Confining the equilibrium size of ¹A₁′ in two electrons on three charges 3/4 (equilateral triangle)

Two electrons move in the continuum around fixed point charges: X(1), X(2) and X(3) form an equilateral triangle of side R. In atomic units Ĥ = h₁ + h₂ + 1/r₁₂ + C/R, with h = −∇²/2 − (3/4)/r_X(1) − (3/4)/r_X(2) − (3/4)/r_X(3). Here C/R is the centres' exact repulsion, so C is 3·(9/16)/1 = 1.6875. The point group is D3h, with X(1) at (0.58, 0, 0)R, X(2) at (−0.29, 0.50, 0)R and X(3) at (−0.29, −0.50, 0)R. E(R) is the lowest level in ¹A₁′ (totally symmetric). Where is its minimum, with the shape held fixed?

Bounds are rounded outwards (lower ones down, upper ones up), and each chord's constant term comes from its rounded slope. Gaps and percentages come from the printed numbers, and the gaps are rounded up.

At each size, h is replaced by certified lower bounds on its levels, and 1/r₁₂ by the smaller (Q r₁₂ Q)⁻¹ on a set Q of orbital pairs. That is Bazley's lower bound on E, and it also gives a ρ below the next level. A normalized ψ of K correlated Gaussians gives the upper bound λ, with residual r = (Ĥ − λ)ψ. For a shift c that makes Ĥ + c positive, (Ĥ − E)(Ĥ − ρ)/(Ĥ + c) ≥ 0. This weighted form of Temple's inequality puts E within the gap μ(ρ + c)/(ρ − λ) of λ, for a certified μ ≥ ⟨r|(Ĥ + c)⁻¹|r⟩, rounded up far enough to cover the rounding of λ. An uncertified scan with a small basis locates the well and guides the choice of sizes. At R = 1.66, where ρ = −0.457 and c = 2.884:

K | λ | weighted gap
8 | −0.92444 | 0.00186·2.427/0.46744 ≤ 0.00966
16 | −0.92507 | 0.000285·2.427/0.46807 ≤ 0.00148
32 | −0.925184 | 2.55×10⁻⁵·2.427/0.468184 ≤ 0.000133
64 | −0.9251929 | 2.11×10⁻⁶·2.427/0.4681929 ≤ 0.0000110
128 | −0.92519360 | 2.08×10⁻⁷·2.427/0.46819360 ≤ 0.00000108

The well's lowest upper bound is U = −0.92519360, at R = 1.66. Other sizes, each with its own c, can do with fewer Gaussians where they lie well above that:

R | Bazley | ρ | K | λ | weighted gap | best lower bound L | seconds
0.8 | −0.6072 | 0.113 | 8 | −0.5780 | 0.00265·3.904/0.6910 ≤ 0.0150 | −0.5930 | 6.3
1.35 | −0.9263 | −0.376 | 16 | −0.90415 | 0.000289·2.754/0.52815 ≤ 0.00151 | −0.90566 | 7.1
1.58 | −0.9459 | −0.439 | 64 | −0.9240131 | 2.02×10⁻⁶·2.513/0.4850131 ≤ 0.0000105 | −0.9240236 | 18
1.643 | −0.9458 | −0.453 | 128 | −0.92512348 | 2.06×10⁻⁷·2.46/0.47212348 ≤ 0.00000108 | −0.92512456 | 49
1.658 | −0.9455 | −0.457 | 128 | −0.92519004 | 2.04×10⁻⁷·2.446/0.46819004 ≤ 0.00000107 | −0.92519111 | 47
1.66 | −0.9455 | −0.457 | 128 | −0.92519360 | 2.08×10⁻⁷·2.427/0.46819360 ≤ 0.00000108 | −0.92519468 | 43
1.671 | −0.9454 | −0.460 | 128 | −0.92519152 | 2.19×10⁻⁷·2.431/0.46519152 ≤ 0.00000115 | −0.92519267 | 46
1.683 | −0.9451 | −0.462 | 128 | −0.92514837 | 2.33×10⁻⁷·2.416/0.46314837 ≤ 0.00000122 | −0.92514959 | 41
1.74 | −0.9434 | −0.472 | 64 | −0.9244035 | 2.02×10⁻⁶·2.359/0.4524035 ≤ 0.0000106 | −0.9244141 | 14
2 | −0.9282 | −0.499 | 16 | −0.91256 | 0.000294·1.928/0.41356 ≤ 0.00138 | −0.91394 | 6.3
3.3 | −0.8078 | −0.539 | 8 | −0.8006 | 0.00207·1.44/0.2616 ≤ 0.0114 | −0.8078 | 6.2
7 | −0.6315 | −0.478 | 8 | −0.6300 | 0.00111·1.411/0.1520 ≤ 0.0104 | −0.6315 | 4.3
15 | −0.5839 | −0.414 | 8 | −0.58341 | 0.000401·1.604/0.16941 ≤ 0.00380 | −0.5839 | 5.5

Scaling lengths by R turns R²Ĥ into a kinetic energy plus R times a fixed potential, so R²E is concave and lies above its chords. Between sizes a and b, R²(E − U) is therefore at least its own chord less |U|(R − a)(b − R). Give each size with L > U the reach w = R√((L − U)/|U|), rounded down. By Cauchy–Schwarz, E stays above U between two sizes whose reaches add up to more than the step between them:

R | L − U | w | w + next w, against the step
0.8 | 0.33219360 | 0.479 | 0.675 > 0.55
1.35 | 0.01953360 | 0.196 | 0.2521 > 0.23
1.58 | 0.00117000 | 0.0561 | 0.0702 > 0.063
1.643 | 0.00006904 | 0.0141 | 0.01681 > 0.015
1.658 | 0.00000249 | 0.00271 | —
1.66 | −0.00000108 | no reach | —
1.671 | 0.00000093 | 0.00167 | 0.01327 > 0.012
1.683 | 0.00004401 | 0.0116 | 0.0621 > 0.057
1.74 | 0.00077950 | 0.0505 | 0.2705 > 0.26
2 | 0.01125360 | 0.22 | 1.39 > 1.3
3.3 | 0.11739360 | 1.17 | 5.11 > 3.7
7 | 0.29369360 | 3.94 | 13.05 > 8
15 | 0.34129360 | 9.11 | —

For small R, uniting the centres and dropping the electrons' repulsion (1s², charge 9/4) gives E ≥ −5.0625 + 1.6875/R, which is at least −0.85 up to R = 0.4. Its reach there is 0.114, and 0.593 > 0.4 joins it to R = 0.8. For large R, the lowest level of h is above −0.3817 at R = 15 and never falls on stretching (Lieb and Simon), so from there on E ≥ −0.7634 > U. Over all R, then, E is lowest between R = 1.658 and 1.671 (±0.39%). The chords there, rounded down to R²E ≥ 2.55454027 − 3.07470285R and 2.56551356 − 3.08131327R, keep E above −0.9251947 and −0.9252038, so that minimum is in [−0.9252038, −0.92519360]. The minimum is between 0.36269360 and 0.3627038 below separated centres with one 1s electron on a charge 3/4 and one 1s electron on another charge 3/4 (−9/32 − 9/32 = −0.5625), a depth known to ±0.0014%. Other ways of breaking up, or of changing shape, may lie lower. Bazley's bounds alone first exceed U at R = 0.8 and 3.3, going outwards.